Sturmian bounds for HeH₄⁵⁺ as an uneven chain

Nuclei 1–5, of charges 2, 1, 1, 1, 1, are fixed on the z axis at 0, 0.6, 1.5, 2.7 and 3.9. An electron in ℝ³, at distances r₁, …, r₅ from them, has H = −½Δ − 2/r₁ − 1/r₂ − 1/r₃ − 1/r₄ − 1/r₅ in atomic units. We enclose its ground energy E.

Bounds are rounded outwards (lower ones down, upper ones up), and the ratios Mv/v up for E's lower bound and down for its upper one. Gaps and percentages of −E come from the printed bounds.

The point group is C∞v, and no two sites are equivalent. The table gives the distances Rᵢⱼ, the potential of the other charges Zⱼ, and ⟨H⟩ (rounded up) in each nucleus's own 1s orbital. Distances, overlaps and matrices are shown rounded, but used unrounded.
site | to 1 | to 2 | to 3 | to 4 | to 5 | Σ Zⱼ/Rᵢⱼ | 1s energy
1 | 0 | 0.6 | 1.5 | 2.7 | 3.9 | 2.96 | −4.62
2 | 0.6 | 0 | 0.9 | 2.1 | 3.3 | 5.22 | −3.74
3 | 1.5 | 0.9 | 0 | 1.2 | 2.4 | 3.69 | −3.50
4 | 2.7 | 2.1 | 1.2 | 0 | 1.2 | 2.88 | −3.01
5 | 3.9 | 3.3 | 2.4 | 1.2 | 0 | 2.07 | −2.38
Site 1 gives E ≤ −4.62, and merging all 6 units of charge gives E ≥ −18.

In the inner product of −½Δ + k²/2, k/rᵢ = Σₙ Pᵢₙ/n, where Pᵢₙ projects on the n² Sturmians of shell n about site i (hydrogen orbitals, all with exponent k). So H ≥ −k²/2 exactly when K = Σ ZᵢPᵢₙ/n is at most k (Birman–Schwinger). Past shell N, replacing 1/n by 1/(N+1) raises K and gives a lower bound on E, while replacing it by 0 gives an upper bound. As Σₙ Pᵢₙ = 1, either leaves a finite matrix.

For N = 1, K ≤ 3 + ½Σ ZᵢPᵢ₁, and that sum's nonzero eigenvalues are those of Mᵢⱼ = S(Rᵢⱼ)Zⱼ, with the overlap S(R) = (1+kR)e^(−kR). For a positive v, the top one lies between the least and greatest (Mv)ᵢ/vᵢ (Collatz–Wielandt). At k = 4.1, S(0.6) = 0.296, S(0.9) = 0.117, S(1.2) = 0.043, S(1.5) = 0.015, S(2.1) = 0.0018, S(2.4) = 0.00058 and the rest are under 0.0005. Here are M and a v:
M | 1 | 2 | 3 | 4 | 5 | v | Mv/v
1 | 2 | 0.296 | 0.015 | <0.001 | <0.001 | 5 | 2.181
2 | 0.591 | 1 | 0.117 | 0.002 | <0.001 | 3 | 2.025
3 | 0.031 | 0.117 | 1 | 0.043 | 0.001 | 1 | 1.548
4 | <0.001 | 0.002 | 0.043 | 1 | 0.043 | 1 | 1.094
5 | <0.001 | <0.001 | 0.001 | 0.043 | 1 | 1 | 1.044
So K ≤ 3 + 2.181/2 ≤ 4.1, and E ≥ −8.405.
For the upper bound, K ≥ Σ ZᵢPᵢ₁. At k = 2.45, S(0.6) = 0.568, S(0.9) = 0.353, S(1.2) = 0.208, S(1.5) = 0.119, S(2.1) = 0.036, S(2.4) = 0.019, S(2.7) = 0.010, S(3.3) = 0.0028 and S(3.9) = 0.00075. Here are M and a v:
M | 1 | 2 | 3 | 4 | 5 | v | Mv/v
1 | 2 | 0.568 | 0.119 | 0.010 | 0.001 | 4 | 2.455
2 | 1.136 | 1 | 0.353 | 0.036 | 0.003 | 3 | 2.632
3 | 0.237 | 0.353 | 1 | 0.208 | 0.019 | 1 | 3.008
4 | 0.020 | 0.036 | 0.208 | 1 | 0.208 | 0 | –
5 | 0.001 | 0.003 | 0.019 | 0.208 | 1 | 0 | –
So K reaches 2.455 ≥ 2.45, and E ≤ −3.00125.

More shells, with k tuned, give these bounds in interval arithmetic. Only functions invariant under C∞v are needed, as the ground state is positive.
N | functions | tail 6/(N+1) | lower | upper | gap/(−E) | time
1 | 5 | 3 | −8.32 | −3.12 | 104% | 20 ms
2 | 15 | 2 | −6.37 | −3.85 | 51% | 10 ms
3 | 30 | 3/2 | −5.69 | −4.21 | 30% | 20 ms
4 | 50 | 6/5 | −5.38 | −4.42 | 19% | 20 ms
6 | 105 | 6/7 | −5.13 | −4.71 | 8.4% | 30 ms
8 | 180 | 2/3 | −5.06 | −4.87 | 3.8% | 40 ms
12 | 390 | 6/13 | −5.012 | −4.958 | 1.1% | 0.1 s
16 | 680 | 6/17 | −5.002 | −4.979 | 0.46% | 0.4 s
20 | 1050 | 2/7 | −4.999 | −4.986 | 0.26% | 1.1 s
From N = 12 to 20 the gap falls like N^−2.8. The upper bound passes site 1's −4.62 by N = 6. An uncertified Ritz calculation in 260 Gaussians gives −4.994.

A cut only misprices the weight beyond it. Here, uncertified, are the N = 20 trial state's weights ⟨Pᵢₙ⟩ in percent, the Gaussians' ⟨1/rᵢ⟩ = −∂E/∂Zᵢ, and the same derivative of the N = 2 lower bound.
site | n=1 | 2 | 3 | 4 | 5 | 6 | 7 | 8 | 9 | n>9 | ⟨1/rᵢ⟩ | at N=2
1 | 73.0 | 21.3 | 4.3 | 0.8 | 0.3 | 0.1 | 0.1 | <0.1 | <0.1 | 0.1 | 2.02 | 2.97
2 | 58.6 | 31.2 | 6.1 | 1.3 | 0.9 | 0.5 | 0.3 | 0.2 | 0.1 | 0.8 | 1.81 | 2.03
3 | 8.5 | 22.7 | 32.5 | 17.7 | 6.7 | 3.8 | 2.1 | 1.4 | 0.9 | 3.7 | 0.890 | 1.12
4 | 0.2 | 1.4 | 6.4 | 16.6 | 23.7 | 17.9 | 9.2 | 6.4 | 4.1 | 14.1 | 0.433 | 1.05
5 | <0.1 | <0.1 | 0.2 | 1.4 | 5.2 | 12.9 | 19.0 | 16.4 | 10.0 | 34.9 | 0.283 | 1.04
So ⟨−½Δ⟩ ≈ −4.994 + 2×2.02 + 1.81 + 0.890 + 0.433 + 0.283 ≈ 2.5. Cutting only some sites from 16 shells to 2 drops the lower bound from −5.002 to −5.543 for {5} (11% of −E), −5.406 for {4} (8.1%), −5.141 for {3} (2.8%), −5.022 for {2} (0.40%) and −5.013 for {1} (0.22%).

Taking one nucleus away, with the others fixed, releases its repulsion less the rise in E:
removed | N | new E | repulsion lost | net energy released
1 | 16 | [−2.6761, −2.6742] | [5.920, 5.921] | [3.595, 3.612]
2 | 16 | [−3.399, −3.377] | [5.223, 5.224] | [3.601, 3.637]
3 | 16 | [−4.183, −4.156] | [3.694, 3.695] | [2.851, 2.892]
4 | 16 | [−4.575, −4.556] | [2.883, 2.884] | [2.440, 2.473]
5 | 16 | [−4.7157, −4.7061] | [2.065, 2.066] | [1.772, 1.796]
These bounds don't decide whether losing 1 or 2 releases most.